Boundary terms in a cluster bound for the symmetric periodic Anderson model on the square lattice at n = 2

Spin-½ electrons move on an infinite two-dimensional lattice. Each site i also has a second orbital, labelled i′. The bond vectors, in the lattice basis, are (1,0), (0,1). Each site has four bonds.

  H = −Σ_bonds t T_ij + Σ_sites [(U₂/2) q_i′² − v T_ii′],

with T_ij = Σ_σ (c†_iσ c_jσ + h.c.) and q_i = n_i − 1. Here t = 1, U₂ = 4 and v = 0.5. There are n = 2 electrons per site, and e is the ground-state energy per site.

Take the cluster 00 01 10, with sites numbered 1 to 3 in that order. Sites are named by position, so 10 is the site at (1,0). Which equalities between the means of equivalent operators raise its lower bound on e most, starting from equal weights?

Bounds are rounded outwards (lower ones down, upper ones up). Gaps and percentages come from the printed numbers.

Averaging a ground state over the lattice's symmetries keeps its energy and gives equivalent terms equal means. So if a cluster operator h has the same total coefficient, for each type of term, as one cell of H, then e = ⟨h⟩, which is at least the lowest level λ of h over all sectors of particle number and Sᶻ. Particle–hole symmetry makes a chemical potential unnecessary. A cluster's means refer to the lowest state of h, or to a mixture if there are several. The cluster has the bonds 12 13. Equal weights give
  h = −(1/6)(T_11′ + T_22′ + T_33′) − (T_12 + T_13) + (2/3)(q_1′² + q_2′² + q_3′²),
and e ≥ −2.9665. The largest sector has 400 states. Some of the means that should agree are (uncertified)
  q_1′² 0.007, q_2′² 0.069;
  T_11′ 0.170, T_22′ 0.681.

Upper bounds come from trial states. Uncorrelated sites, filled at random so as to minimize just the on-site terms, have energy about −0.4142. A Hartree–Fock state in a quadrupled cell (local spins up to 0.48 per orbital, hardly any net spin) gives e ≤ −1.7092. Separate strips holding 4/5 of the bonds, in matrix-product states of bond dimension 50, give e ≤ −1.4610. A gap is the distance from a lower bound to −1.7092, relative to the energy −0.4142 + 1.7092 = 1.2950 gained over the uncorrelated sites.

If operators F and G are equivalent in the lattice, a multiple of F − G may be added to h, and the best one forces ⟨F⟩ = ⟨G⟩. Below, operators are averaged over the permutations generated by (2 3). We write S_i for the spin at i, X_ij = Σ_σ (c†_iσ c_jσ + h.c.)(n_i,−σ − ½) and Y_ij = Σ_σ (c†_iσ c_jσ + h.c.)(n_i,−σ − n_j,−σ)². For the five types of operator whose means disagree most, among simple ones on up to three orbitals, imposing just the most violated relation gives
  T_22′ − T_11′, with mean 0.511: e ≥ −2.9153;
  Y_22′ − Y_11′, with mean 0.439: e ≥ −2.9048;
  q_1² T_22′ − q_2² T_11′, with mean 0.289: e ≥ −2.9277;
  S_1·S_1′ − S_2·S_2′, with mean 0.227: e ≥ −2.9009;
  q_1 T_1′2 − q_2 T_12′, with mean 0.177: e ≥ −2.9316.
Each step below makes such trials and keeps the best, reoptimizing all coefficients. An arrow is a translation, and ~ another symmetry.
step | F | G | their sites | ⟨F⟩, ⟨G⟩ before | both after | lower bound | its rise as a share of the starting gap
1 | S_1·S_1′ | S_2·S_2′ | 00 → 01 | −0.009, −0.236 | −0.029 | −2.9009 | 5.2%
2 | T_22′ | T_11′ | 01 → 00 | 0.370, 0.177 | 0.264 | −2.8920 | 0.7%
3 | X_1′2 | X_2′1 | 00 01 ~ 01 00 | 0.085, 0.039 | 0.072 | −2.8829 | 0.7%
4 | q_2² | q_1² | 01 → 00 | 0.607, 0.499 | 0.499 | −2.8829 | 0%
5 | S_1′·S_2 | S_1·S_2′ | 00 01 ~ 00 01 | 0.011, 0.007 | 0.007 | −2.8829 | 0%

At step 3 the largest mismatch, 0.113 between q_1² and q_2², would have gained almost nothing, against 0.0091 for the one kept. Steps 1, 3, 4 and 5 bring in operators that h did not contain. Rounded to three decimals, which removes steps 4 and 5, the final certificate adds to h
  0.062(S_1·S_1′ − S_2·S_2′) + 0.189(T_22′ − T_11′) + 0.395(X_1′2 − X_2′1).
With 0, 1, 2, … electrons the lowest levels are about 2.00, 0.44, −1.09, −1.77, −2.45, −2.883, −2.883, −2.883, −2.45, −1.77, −1.09, 0.44, 2.00. The proved minimum gives e ≥ −2.8829.

Optimizing the weights of H's terms imposes 2 relations and gives −2.9030. Whole families (on any orbitals, primed or not), with P_ij = c†_i↑ c†_i↓ c_j↓ c_j↑ + h.c., S_ij = ½ c†_i σ c_j + h.c. (σ being the Pauli matrices) and R_kij = c†_k↑ c†_k↓ (c_i↓ c_j↑ + c_j↓ c_i↑) + h.c., add to that:
family | more relations | lower bound | share of that gap closed
+ X_ij | 2 | −2.8827 | 1.7%
+ S_i·S_j | 2 | −2.8900 | 1.1%
+ q_k² S_i·S_j | 6 | −2.8918 | 0.9%
+ q_k² T_ij | 4 | −2.8937 | 0.8%
+ P_ij | 2 | −2.8980 | 0.4%
+ q_i q_j | 2 | −2.8998 | 0.3%
+ Y_ij | 1 | −2.9018 | 0.1%
+ the families on up to two orbitals together | 12 | −2.8827 | 1.7%
+ the families on up to three orbitals together | 28 | −2.8827 | 1.7%
The single families' largest mismatches at the optimized weights are X_1′2 0.099 against X_2′1 0.000; S_1·S_1′ −0.020 against S_2·S_2′ −0.215; q_2² S_1·S_1′ −0.003 against q_1² S_2·S_2′ −0.107; q_1² T_22′ 0.151 against q_2² T_11′ 0.117; P_12′ 0.000 against P_1′2 −0.005; q_1 q_2′ 0.000 against q_1′ q_2 −0.005; Y_22′ 0.220 against Y_11′ 0.160.
The families q_i², S_k·S_ij, q_i² q_j², q_k T_ij and R_kij, with nine relations in all, gain next to nothing alone and have no row. The last row took 0.8 s from a warm start, and the five chosen relations reach 99.8% of its gain over their starting point.

The gap 1.1735 of the best bound splits among the terms of H by the difference of their uncertified means:
term | coefficient per site | mean in the bound | in the best trial state | part of the gap
q_i′² | 2 | 0.0122 | 0.0341 | 0.044
T_ii′ | −0.5 | 0.2265 | 0.3807 | −0.077
T_ij | −2 | 1.3969 | 0.7935 | 1.207

Result: −2.8827 ≤ e ≤ −1.7092, a gap of 91%. The lower bound comes from adding the family X_ij, by a separate certificate that is not shown.